Borromean windows of AABB and its parts, in soft-core wells

Particles move in the three-dimensional continuum at zero total momentum, with H = Σkᵢpᵢ² + gΣxᵢⱼ v(rᵢⱼ), p = −i∇ and v(r) = 4 exp(−(r/0.3)²) − exp(−r²). Here k = ħ²/2m is 1 for A and 1/5 for B, and x is 1.3 for AA, 1 for AB and 0.27 for BB. Like particles are bosons. For AAB, ABB and AABB, numbered as written, bound the critical g above which H has negative spectrum. Which can be bound while none of their parts is?

Bounds are rounded outwards (lower ones down, upper ones up), which can only narrow a proved window. The table's ratios come from the printed bounds, and are also rounded outwards.

Counting nodes at zero energy shows that p² + gv first binds at g₀ ∈ [3.2572, 3.2573]. So a pair binds at g₀(kᵢ + kⱼ)/x, which is in [5.011, 5.012] for AA, [3.908, 3.909] for AB and [4.825, 4.826] for BB.
If the kinetic energy T is at least Σaᵢⱼpᵢⱼ², with each pᵢⱼ conjugate to rᵢⱼ, then H ≥ 0 for g ≤ g₀ min(a/x). The naive shares (kᵢ + kⱼ)/(number of bodies − 1) drop each pair's overall motion, and Hall and Post's (kᵢ + kⱼ)(mᵢ + mⱼ)/Σm do not. Better still, take a simplex with squared edges Dᵢⱼ, put (Dⱼₗ − Dᵢₗ)/2Dᵢⱼ of each spectator's pₗ into pᵢⱼ, match T whenever pᵢ = −pⱼ and the rest vanish, and tune D until a is nearly proportional to x. Shares and their equations are exact rationals, used unrounded, and decimals of a/x are rounded down. In the other direction, a trial state has negative energy above g = ⟨T⟩/⟨−Σxv⟩.

AAB. For AA and AB, the naive a/x = (10/13, 3/5) gives 1.954, and Hall and Post's (0.4395, 36/35) gives only 1.431. Edges D₁₂ = 36 and D₁₃ = 25 give p₁₂ = (p₁ − p₂)/2 and p₁₃ = (p₁ − p₃)/2 − (11/50)p₂. Matching needs
a₁₂ + (648/625) a₁₃ = 2
(1/4) a₁₂ + (674/625) a₁₃ = 6/5
so T = (713/640) p₁₂² + (875/1024) (p₁₃² + p₂₃²). Now a/x ≥ (0.8569, 0.8544), and nothing binds up to 2.782.

ABB. For AB and BB, the naive a/x = (3/5, 20/27) gives 1.954, and Hall and Post's (0.6545, 1.346) gives 2.131. Edges D₁₂ = 25 and D₂₃ = 17 give p₁₂ = (p₁ − p₂)/2 − (4/25)p₃ and p₂₃ = (p₂ − p₃)/2. Matching needs
1.4356 a₁₂ + (1/4) a₂₃ = 1.2
0.2312 a₁₂ + a₂₃ = 0.4
so T ≈ 0.7984 (p₁₂² + p₁₃²) + 0.2154 p₂₃². Now a/x ≥ (0.7983, 0.7978), and nothing binds up to 2.598.

AABB. For AA, AB and BB, the naive a/x = (20/39, 2/5, 0.4938) gives 1.302, and Hall and Post's (10/39, 3/5, 1.234) gives only 0.835. Edges D₁₂ = 77, D₁₃ = 55 and D₃₄ = 34 give p₁₂ = (p₁ − p₂)/2, p₁₃ = (p₁ − p₃)/2 − (1/5)p₂ − (21/110)p₄ and p₃₄ = (p₃ − p₄)/2. Matching needs
a₁₂ + (49/25) a₁₃ = 2
(1/4) a₁₂ + 1.5674 a₁₃ + (1/4) a₃₄ ≈ 1.2
0.3821 a₁₃ + a₃₄ ≈ 0.4
so T ≈ 0.8023 p₁₂² + 0.6111 (p₁₃² + p₁₄² + p₂₃² + p₂₄²) + 0.1665 p₃₄². Now a/x ≥ (0.6171, 0.6110, 0.6166), and nothing binds up to 1.990.

Sums of correlated Gaussians (their number and time in brackets) give upper bounds. The last column is the critical g relative to the g at which one of the cluster's pairs first binds, so it is at most 1.
cluster | critical g ≥ | ≤, small basis | ≤, large basis | ratio
AAB | 2.782 | 3.353 (8, 0.2 s) | 3.319 (32, 1.2 s) | [0.711, 0.850]
ABB | 2.598 | 3.127 (8, 0.2 s) | 3.105 (32, 1.4 s) | [0.664, 0.795]
AABB | 1.990 | 2.535 (10, 0.7 s) | 2.520 (48, 9.2 s) | [0.509, 0.645]
AAB is bound with no bound part for 3.319 < g ≤ 3.908. ABB is bound with no bound part for 3.105 < g ≤ 3.908. AABB is bound with no bound part for 2.520 < g ≤ 2.598.